Casimir bounds for Cr₇Mn₃ as a 10-site fragment of the triangular lattice

Sites 1, 6, 10 are Mn²⁺ (s = 5/2); sites 2, 3, 4, 5, 7, 8, 9 are Cr³⁺ (s = 3/2). H = Σ J Sᵢ·Sⱼ over 15 bonds (model values, cm⁻¹):
J = 12 on 2–3, 3–4, 3–6, 6–8, 7–8, 8–9
J = 10 on 2–5, 3–5, 5–7, 5–8
J = 4 on 1–2, 4–6, 5–6, 6–9, 7–10
Bound E₀, the lowest of its 3,538,944 energies, by splitting H into solvable pieces.

Bounds, including those in the coupled state's steps, are rounded outwards (lower ones down, upper ones up). Gaps, the slack and its shares come from the printed numbers.

If H is a sum of pieces, E₀ is at least the sum of their lowest eigenvalues. S(A) sums the spins on the sites A, so S(A)² = Σ s(s+1) + 2Σ Sᵢ·Sⱼ. Two such spins of sizes a and b, coupled to c (written a ⊗ b → c), have S(A)·S(B) = [c(c+1) − a(a+1) − b(b+1)]/2. Images are under (1 10)(2 7)(3 8)(4 9).

Minimizing each bond, E₀ ≥ −5×4×(3/2)×(5/2 + 1) − 4×12×(3/2)×(3/2 + 1) − 4×10×(3/2)×(3/2 + 1) − 2×12×(3/2)×(5/2 + 1) = −561. That would need S₅·S(2,3,6,7,8) = −4×3.75 − 5.25 = −20.25, below its minimum −14.25.

A star is a site with some of its neighbours. A linear program shares the couplings among stars:
  10 S₃·S(2,4,5,6) ≥ −10×(3/2)×(7 + 1) = −120; likewise S₈·S(5,6,7,9)
  2 S₆·S(3,4,8,9) ≥ −2×(5/2)×(6 + 1) = −35
  2 S₂·S(1,3,5) ≥ −2×(3/2)×(11/2 + 1) = −19.5; likewise S₇·S(5,8,10)
  4 S₅·S(2,6,7) ≥ −4×(3/2)×(11/2 + 1) = −39
  2 S₂·S(1,5) ≥ −2×(3/2)×(4 + 1) = −15; likewise S₇·S(5,10)
  2 S₄·S(3,6) ≥ −2×(3/2)×(4 + 1) = −15; likewise S₉·S(6,8)
  2 S₅·S(2,7) ≥ −2×(3/2)×(3 + 1) = −12
Pairs in several pieces get their full J: 2×2 = 4 on 1–2, 4–6; 10 + 2 = 12 on 2–3, 3–4, 3–6; 4 + 3×2 = 10 on 2–5 (and pairs equivalent by symmetry). So E₀ ≥ −2×120 − 35 − 2×19.5 − 39 − 2×15 − 2×15 − 12 = −425. No weights do better: ⟨Sᵢ·Sⱼ⟩ = −4.5 on 1–2, 7–10; −2.25 on 2–3, 3–5, 5–8, 7–8; −3 on 2–5, 5–7; −3.125 on 3–4, 8–9; −4.375 on 3–6, 4–6, 6–8, 6–9; −3.75 on 5–6 obeys all such inequalities at this energy. But it makes S(3,4,6)² = 16.25 + 2×(−3.125 − 2×4.375) = −7.5, below its minimum 0.75.

Adding triangles:
  2 S₂·S(1,3) ≥ −2×(3/2)×(4 + 1) = −15; likewise S₇·S(8,10)
  2 S₂·S(1,5) ≥ −2×(3/2)×(4 + 1) = −15; likewise S₇·S(5,10)
  4 S(2,3,5)² ≥ 4×(1/2)×(3/2) = 3; likewise S(5,7,8)²
  2 S₃·S(2,4) ≥ −2×(3/2)×(3 + 1) = −12; likewise S₈·S(7,9)
  6 S₃·S(4,6) ≥ −6×(3/2)×(4 + 1) = −45; likewise S₈·S(6,9)
  2 S(3,4,6)² ≥ 2×(1/2)×(3/2) = 1.5; likewise S(6,8,9)²
  S(3,5,6)² ≥ (1/2)×(3/2) = 0.75; likewise S(5,6,8)²
Pairs in several pieces get their full J: 2×2 = 4 on 1–2, 5–6; 8 + 2×2 = 12 on 2–3; 8 + 2 = 10 on 2–5, 3–5; 6 + 4 + 2 = 12 on 3–4, 3–6 (and pairs equivalent by symmetry). Subtract the squares' s(s+1) terms, 36×3.75 + 6×8.75 = 187.5. So E₀ ≥ −2×15 − 2×15 + 2×3 − 2×12 − 2×45 + 2×1.5 + 2×0.75 − 187.5 = −351. Bicliques such as S(2,6)·S(3,5) gain nothing.

S(A)², S(B)² and S(A)·S(B) commute, so mixed pieces are solvable too, bonded or not:
  8 S₃·S(2,4,5,6) + (5/4) S(2,4,5,6)² is least at 3/2 ⊗ 4 → 5/2: 8×(−15/2) + (5/4)×20 = −35 [2 images]
  4 S₂·S(1,3,5) + (6/11) S(1,3,5)² is least at 3/2 ⊗ 11/2 → 4: 4×(−39/4) + (6/11)×(143/4) = −39/2 [2 images]
  −S₆·S(2,5,7) + (1/2) S(2,5,7)² is least at 5/2 ⊗ 5/2 → 5: −(25/4) + (1/2)×(35/4) = −15/8
  −(12/11) S₁·S(3,5) + (5/11) S(3,5)² is least at 5/2 ⊗ 3 → 11/2: −(12/11)×(15/2) + (5/11)×12 = −30/11 [2 images]
  4 S₃·S(4,6) + (3/4) S(4,6)² is least at 3/2 ⊗ 4 → 5/2: 4×(−15/2) + (3/4)×20 = −15 [2 images]
  −(5/2) S₄·S(2,5) + (5/4) S(2,5)² is least at 3/2 ⊗ 1 → 5/2: −(5/2)×(3/2) + (5/4)×2 = −5/4 [2 images]
  −(3/2) S₂·S₆ ≥ −(3/2)×(3/2)×(5/2) = −45/8; likewise S₆·S₇
  −S₂·S₇ ≥ −(3/2)×(3/2) = −9/4
Pairs in several pieces get their full J: 12/11 − 12/11 = 0 on 1–3, 1–5; 8 + 4 = 12 on 2–3, 3–4, 3–6; 5/2 − 5/2 = 0 on 2–4, 4–5; 4 + 2×5/2 + 1 = 10 on 2–5; 5/2 − 1 − 3/2 = 0 on 2–6; 1 − 1 = 0 on 2–7; 8 + 12/11 + 10/11 = 10 on 3–5; 5/2 + 3/2 = 4 on 4–6; 2×5/2 − 1 = 4 on 5–6 (and pairs equivalent by symmetry). Subtract the squares' s(s+1) terms, (39/2)×(15/4) + (56/11)×(35/4) = 10355/88. So E₀ ≥ −2×35 − 2×39/2 − 15/8 − 2×30/11 − 2×15 − 2×5/4 − 2×45/8 − 9/4 − 10355/88 = −280.

Any state's mean energy bounds E₀ from above. A collinear state with 2, 4, 6, 7, 9 down frustrates 3–5, 4–6, 5–8, 6–9 and gives −2×45 − 4×27 − 2×22.5 − 3×15 + 2×15 + 2×22.5 = −213. In a coupled state Sᵢ acts as gᵢS(A) (projection theorem), with g = 1 at first. Joining A to B adds the energy K times the product S(A)·S(B), where K = Σ J gᵢgⱼ over the bonds between them:
  Align S(2,6) to 4: g = 3/8 for s = 3/2 and 5/8 for s = 5/2.
  Align S(8,10) to 4: g = 3/8 for s = 3/2 and 5/8 for s = 5/2.
  S(8,10) with S₉, 4 ⊗ 3/2 → 5/2: product (8.75 − 20 − 3.75)/2 = −7.5, K = 12×(3/8) = 4.5, energy −33.75; g scales by (20 − 7.5)/8.75 = 10/7 and −3/7.
  S₅ with S(8,9,10), 3/2 ⊗ 5/2 → 4: product (20 − 3.75 − 8.75)/2 = 3.75, K = 10×(15/28) = 75/14, energy 1125/56; g scales by (3.75 + 3.75)/20 = 3/8 and 5/8.
  S(5,8,9,10) with S₇, 4 ⊗ 3/2 → 5/2: product (8.75 − 20 − 3.75)/2 = −7.5, K = 10×(3/8) + 12×(75/224) + 4×(125/224) = 10, energy −75; g scales by (20 − 7.5)/8.75 = 10/7 and −3/7.
  S(2,6) with S(5,7,8,9,10), 4 ⊗ 5/2 → 3/2: product (3.75 − 20 − 8.75)/2 = −12.5, K = 10×(3/8)×(15/28) + 4×(15/28)×(5/8) + 12×(375/784)×(5/8) + 4×(−75/196)×(5/8) = 9375/1568, energy < −74.736; g scales by (20 − 12.5)/3.75 = 2 and −1.
  S(2,5…10) with S₄, 3/2 ⊗ 3/2 → 3: product (12 − 3.75 − 3.75)/2 = 2.25, K = 4×(5/4) = 5, energy 11.25; g scales by 1/2 and 1/2.
  S(2,4…10) with S₃, 3 ⊗ 3/2 → 3/2: product (3.75 − 12 − 3.75)/2 = −6, K = 12×(3/8) + 12×(1/2) + 10×(−15/56) + 12×(5/8) = 429/28, energy −1287/14; g scales by (12 − 6)/3.75 = 8/5 and −3/5.
  S₁ with S(2…10), 5/2 ⊗ 3/2 → 1: product (2 − 8.75 − 3.75)/2 = −5.25, K = 4×(3/5) = 2.4, energy −12.6.
So E₀ ≤ −33.75 + 1125/56 − 75 − 74.736 + 11.25 − 1287/14 − 12.6 < −256.67, with S = 1.

method | certified E₀ | relative gap to −267.75
15 bonds | ≥ −561.00 | 110%
+ 84 stars | ≥ −425.00 | 59%
+ 6 triangles | ≥ −351.00 | 31%
+ 5 bicliques | ≥ −351.00 | 31%
14 pieces as above | ≥ −280.00 | 4.6%
SDP, ⟨O†O⟩ ≥ 0 for O linear in the spins (25 moments, <0.1 s) | ≥ −349.77 | 31%
SDP, O quadratic (560 moments, 0.4 s) | ≥ −271.66 | 1.5%
collinear | ≤ −213.00 | 20%
coupled | ≤ −256.67 | 4.1%
matrix-product state (80 multiplets kept, S = 2, 3 s) | ≤ −267.75 | 0

Uncertified ⟨Sᵢ·Sⱼ⟩, averaged over images, in the matrix-product state (coupled state in brackets): −4.28 (−3.67) on 1–2, −2.08 (−2.38) on 2–3, −2.46 (−2.66) on 2–5, −2.77 (−2.91) on 3–4, 0.97 (1.81) on 3–5, −4.13 (−3.74) on 3–6, 2.93 (2.90) on 4–6, −2.90 (−4.19) on 5–6. The last split's slack, −267.75 + 280 = 12.25, divides among its pieces by how far their means in that state (from unrounded correlations) exceed their minima:
piece | mean | minimum | share with images
−2.5 S₄·S(2,5) + 1.25 S(2,5)² | 0.42 | −1.25 | 27%
4 S₃·S(4,6) + 0.75 S(4,6)² | −13.82 | −15 | 19%
8 S₃·S(2,4,5,6) + 1.25 S(2,4,5,6)² | −33.97 | −35 | 17%
4 S₂·S(1,3,5) + (6/11) S(1,3,5)² | −18.82 | −19.5 | 11%
−1.5 S₂·S₆ | −5.02 | −5.625 | 10%
−(12/11) S₁·S(3,5) + (5/11) S(3,5)² | −2.29 | −30/11 | 7%
−S₆·S(2,5,7) + 0.5 S(2,5,7)² | −1.13 | −1.875 | 6%
−S₂·S₇ | −1.97 | −2.25 | 2%
Rounding makes the shares total 99%.